Free energy of a lattice gas with plaquette interactions

Each site of the infinite square lattice is empty (0) or occupied (1). Every 2×2 block has Boltzmann weight 1 with no particle, one particle, just a pair along y, just a diagonal pair or four particles; 2 with just a pair along x; and is otherwise forbidden. Bound κ = lim Z^(1/N), where Z sums these weights on a rectangle of N sites with free boundaries. The free energy per site is −kT ln κ.

Bounds are rounded outwards (lower ones down, upper ones up), and the gaps between them come from the printed numbers.

Let λₙ and μₙ be the growth factors of Z per row on an open strip and on a cylinder, with rows of n sites along x. Building Z column by column instead uses a matrix S that is symmetric, because the weights are mirror symmetric. Rayleigh's principle for S, with half of a strip as trial vector, gives κ^(n−m) ≥ λₙ/λₘ for odd m < n, and tr Sⁿ gives κⁿ ≤ μₙ for even n (Calkin–Wilf).

Each growth factor is the top eigenvalue of a transfer matrix T. Rows equivalent under spatial symmetry form one class, as do those joined by a slash, which continue alike. Entry (i, j) sums the weights of all rows of class j that can follow one of class i. Rows that are forbidden, or that nothing can follow, are left out.

Strip of 1, on 0, 1: T = [1 1; 1 1], so λ₁ = 2.
Strip of 2, on 00, 01, 11: T = [1 2 2; 1 2 0; 2 0 1] has the characteristic factor x³ − 4x² − x + 8, so λ₂ ≈ 3.6813.
Cylinder of 2, joined both ways round, on 00, 01, 11: T = [1 2 4; 1 2 0; 4 0 1] has the characteristic factor x³ − 4x² − 13x + 32, so μ₂ ≈ 5.3132.
Strip of 3, on 000, 001, 010/101, 011, 111: T = [1 2 2 4 4; 1 2 2 2 0; 1 2 2 0 0; 2 2 0 1 0; 4 0 0 0 1] maps (52, 27, 20, 25, 33) to (378, 196, 146, 183, 241), so 196/27 ≤ λ₃ ≤ 183/25. Numerically, λ₃ ≈ 7.2844.
Cylinder of 3, on 000, 001, 011, 111: T = [1 3 6 8; 1 3 2 0; 2 2 1 0; 8 0 0 1] maps (38, 8, 10, 33) to (386, 82, 102, 337), so 386/38 ≤ μ₃ ≤ 82/8. Numerically, μ₃ ≈ 10.188.
Strip of 4, on 0000, 0001, 0010, 0011, 0101, 0110, 0111, 1001, 1011, 1111: T = [1 2 2 4 2 2 8 1 4 8; 1 2 2 2 2 2 4 1 2 0; 1 2 2 2 2 0 0 1 2 0; 2 2 2 5 0 0 0 0 1 0; 1 2 2 0 2 0 0 1 0 0; 2 4 0 0 0 1 0 2 0 0; 4 4 0 0 0 0 1 0 0 0; 1 2 2 0 2 2 0 1 0 0; 2 2 2 1 0 0 0 0 1 0; 8 0 0 0 0 0 0 0 0 1] maps (40, 19, 13, 16, 9, 13, 17, 11, 12, 23) to (591, 283, 189, 236, 133, 191, 253, 159, 172, 343), so 172/12 ≤ λ₄ ≤ 343/23. Numerically, λ₄ ≈ 14.767.
Cylinder of 4, on 0000, 0001, 0011, 0101, 0111, 1111: T = [1 4 8 2 16 16; 1 4 4 2 4 0; 2 4 5 0 0 0; 1 4 0 2 0 0; 4 4 0 0 1 0; 16 0 0 0 0 1] maps (32, 6, 6, 3, 8, 26) to (654, 118, 118, 62, 160, 538), so 118/6 ≤ μ₄ ≤ 538/26. Numerically, μ₄ ≈ 20.377.
Cylinder of 6, on 000000, 000001, 000011, 000101, 000111, 001001, 001011, 001111, 010101, 010111, 011011, 011111, 111111: T = [1 6 12 6 24 3 24 48 2 24 12 96 64; 1 6 8 6 12 3 16 16 2 12 4 16 0; 2 8 13 4 16 2 10 16 0 0 2 0 0; 1 6 4 6 4 3 8 0 2 4 0 0 0; 4 12 16 4 17 0 0 0 0 1 0 0 0; 1 6 4 6 0 3 8 0 2 0 4 0 0; 2 8 5 4 0 2 6 0 0 0 0 0 0; 8 16 16 0 0 0 0 1 0 0 0 0 0; 1 6 0 6 0 3 0 0 2 0 0 0 0; 4 12 0 4 1 0 0 0 0 1 0 0 0; 4 8 4 0 0 4 0 0 0 0 1 0 0; 16 16 0 0 0 0 0 0 0 0 0 1 0; 64 0 0 0 0 0 0 0 0 0 0 0 1] maps (223, 32, 25, 10, 25, 9, 11, 32, 6, 16, 15, 48, 168) to (19138, 2722, 2137, 866, 2157, 762, 951, 2728, 514, 1357, 1299, 4128, 14440), so 762/9 ≤ μ₆ ≤ 1299/15. Numerically, μ₆ ≈ 85.809.

Each eigenvalue lies between a Rayleigh quotient and the largest ratio (Tv)ᵢ/vᵢ of a positive vector (Collatz–Wielandt), and what follows uses those enclosures unrounded, or the exact values. The table skips some odd n, takes the best m, and gives the least gap so far in ln κ over the estimated entropy, Δ ≈ 0.22 per site.
n | m | κ ≥ | κ ≤ | gap/Δ | time
2 | 1 | 1.8406 | 2.3051 | 102% | <0.01 s
3 | 1 | 1.9084 | – | 86% | <0.01 s
4 | 3 | 2.0271 | 2.1247 | 21% | <0.01 s
5 | 3 | 2.0401 | – | 18% | <0.01 s
6 | 5 | 2.0666 | 2.1002 | 7.3% | <0.01 s
8 | 7 | 2.0781 | 2.0941 | 3.5% | <0.01 s
10 | 9 | 2.0823 | 2.0918 | 2.1% | 0.01 s
12 | 11 | 2.0842 | 2.0907 | 1.4% | 0.05 s
14 | 13 | 2.0853 | 2.0901 | 1.0% | 0.2 s
16 | 15 | 2.0860 | 2.0898 | 0.83% | 1 s

Strips and cylinders with rows along y give 2.083 ≤ κ ≤ 2.096 up to n = 10.

Altogether 0.7352 ≤ ln κ ≤ 0.7371. With all weights raised to the powers 1 ∓ 0.1, μ₁₆ gives κ ≤ 1.9934 and κ ≤ 2.2107. As ln κ is convex in that power, chords to κ ≥ 2.0860 bound its slope, the mean log weight per site: 0.45 ≤ ⟨ln w⟩ ≤ 0.59. So the entropy has 0.14 ≤ ln κ − ⟨ln w⟩ ≤ 0.29.